Weighted Anderson clusters for the spin-1 Heisenberg cross-coupled ladder

Each cell n ∈ ℤ has spins aₙ and bₙ of length 1 (ħ = 1), and

H = Σₙ [aₙ·aₙ₊₁ + bₙ·bₙ₊₁ + aₙ·bₙ + 0.5 (aₙ·bₙ₊₁ + bₙ·aₙ₊₁)].

Bound the ground-state energy per cell, e, by sharing each coupling among its copies in a finite cluster, equally and then optimally.

Gaps come from the printed, rounded bounds.

If the translates of K add up to H, then e is at least K's lowest level. All bounds are verified and rounded outwards. On the consecutive sites a₁, b₁, a₂, b₂ (written a₁…b₂), equal shares give

K = a₁·a₂ + b₁·b₂ + (1/2) (a₁·b₁ + a₂·b₂ + a₁·b₂ + b₁·a₂).

For total spin 0, with a₁ + b₁ of length 0, 1 or 2, the matrix is [[−2, −2√3/3, 0], [−2√3/3, −5/2, −√15/6], [0, −√15/6, −7/2]]. The sectors of K begin at −4 for total spin 0 (3 multiplets), −3 for 1 (6), −1.5 for 2 (6), 1 for 3 (3) and 4 for 4 (1). So e ≥ −4.

On a₁…a₃, equal shares give

K = (1/2) (a₁·a₂ + a₂·a₃ + a₁·b₁ + a₂·b₂ + a₁·b₂) + b₁·b₂ + (1/4) (b₁·a₂ + b₂·a₃).

The lowest sectors of K begin at −3.236 for total spin 0 (6 multiplets), −3.537 for 1 (15), −2.655 for 2 (15) and −1.281 for 3 (10). So e ≥ −3.537.

The lowest multiplet has ⟨a₁·a₂⟩ = −1.53 and ⟨a₂·a₃⟩ = −1.41; ⟨a₁·b₁⟩ = −0.188 and ⟨a₂·b₂⟩ = −0.227; ⟨b₁·a₂⟩ = 0.21 and ⟨b₂·a₃⟩ = −0.10. To first order, moving part of a positive coupling to a copy with a higher mean raises the level. Optimizing and rounding gives

K = 0.5 a₁·a₂ + 0.5 a₂·a₃ + b₁·b₂ + 0.5 a₁·b₁ + 0.5 a₂·b₂ + 0.5 a₁·b₂ + 0.5 b₁·a₂.

The lowest sectors of K begin at −3 for total spin 0, −3.5 for 1, −2.5 for 2 and −1 for 3. So e ≥ −3.5.

Matrix-product states of bond dimension χ give e ≤ −2.503 (χ = 2), −2.830 (χ = 4), −2.856 (χ = 8), −2.879 (χ = 16), −2.893 (χ = 32) and −2.895 (χ = 48). For 7 of the 11 clusters tried, picked by their results, the table has the lower bound with equal shares, that level's total spin, and the bound with optimized shares. A gap is the distance to −2.895 as a fraction of |e| ≈ 2.895.

cluster | spins | states | equal shares | total spin | gap | optimized | gap | time
a₁…b₂ | 4 | 81 | −4 | 0 | 38% | −4 | 38% | 0.01 s
a₁…a₃ | 5 | 243 | −3.537 | 1 | 22% | −3.5 | 21% | 0.04 s
a₁…b₃ | 6 | 729 | −3.269 | 0 | 13% | −3.059 | 5.7% | 0.1 s
a₁…a₄ | 7 | 2187 | −3.225 | 0 | 11% | −3.049 | 5.3% | 0.3 s
a₁…b₄ | 8 | 6561 | −3.200 | 0 | 11% | −3.048 | 5.3% | 2 s
b₁…a₅ | 8 | 6561 | −3.185 | 0 | 10% | −3.049 | 5.3% | 1 s
a₁…a₅ | 9 | 19683 | −3.134 | 0 | 8.3% | −2.993 | 3.4% | 3 s

So −2.993 ≤ e ≤ −2.895. The lower bound comes from the row a₁…a₅, whose shares are listed below. Optimized, a₁…b₃ already beats the −3.134 of nine spins with equal shares. On a₁…a₄ optimizing gains 0.176. With the rest kept equal, reweighting aₙ·aₙ₊₁, bₙ·bₙ₊₁ and aₙ·bₙ alone recovers 82% of the unrounded gain; aₙ·bₙ₊₁ and bₙ·aₙ₊₁ alone, 54% (separate gains need not add up).

On a₁…a₅, the rounded shares below, listed from left to right, prove e ≥ −2.993. At the optimum, some state of the lowest level gives all copies of a term one mean. The means are uncertified.

term | copies' means at equal shares | new shares | common mean at the optimum | trial state
aₙ·aₙ₊₁ | −1.36, −1.37, −1.37, −1.48 | 0.17, 0.33, 0.35, 0.15 | −1.374 | −1.282
bₙ·bₙ₊₁ | −1.33, −1.36, −1.48 | 0.2, 0.49, 0.31 | −1.426 | −1.282
aₙ·bₙ | −1.35, −0.23, 0.05, 0.45 | 0.07, 0.33, 0.41, 0.19 | −0.645 | −1.044
aₙ·bₙ₊₁ | 0.50, 0.01, −0.46 | 0.11, 0.19, 0.2 | 0.454 | 0.713
bₙ·aₙ₊₁ | 0.56, −0.01, −0.12, −1.09 | 0.11, 0.2, 0.17, 0.02 | 0.452 | 0.713

Periodic rings have the uncertified energies per cell −3.0476 for 4 cells (below [−2.993, −2.895]) and −2.7910 for 5 (above).

With coupling J on aₙ·bₙ₊₁ and bₙ·aₙ₊₁, the cluster a₁…a₃ has these rounded best shares. The upper bounds use χ ≤ 16.

J | equal-share bound | shares of aₙ·aₙ₊₁ | aₙ·bₙ | bₙ·aₙ₊₁ | e ≥ | e ≤
0.25 | −3.804 | 0.5, 0.5 | 0.4, 0.6 | 0.8, −0.55 | −3.735 | −3.303
0.75 | −3.809 | 0.5, 0.5 | 0.7, 0.3 | 0.4, 0.35 | −3.797 | −3.186
1 | −4.398 | 0.5, 0.5 | 0.75, 0.25 | 0.4, 0.6 | −4.379 | −3.754
1.5 | −5.797 | 0.58, 0.42 | −0.3, 1.3 | 0.32, 1.18 | −5.701 | −4.995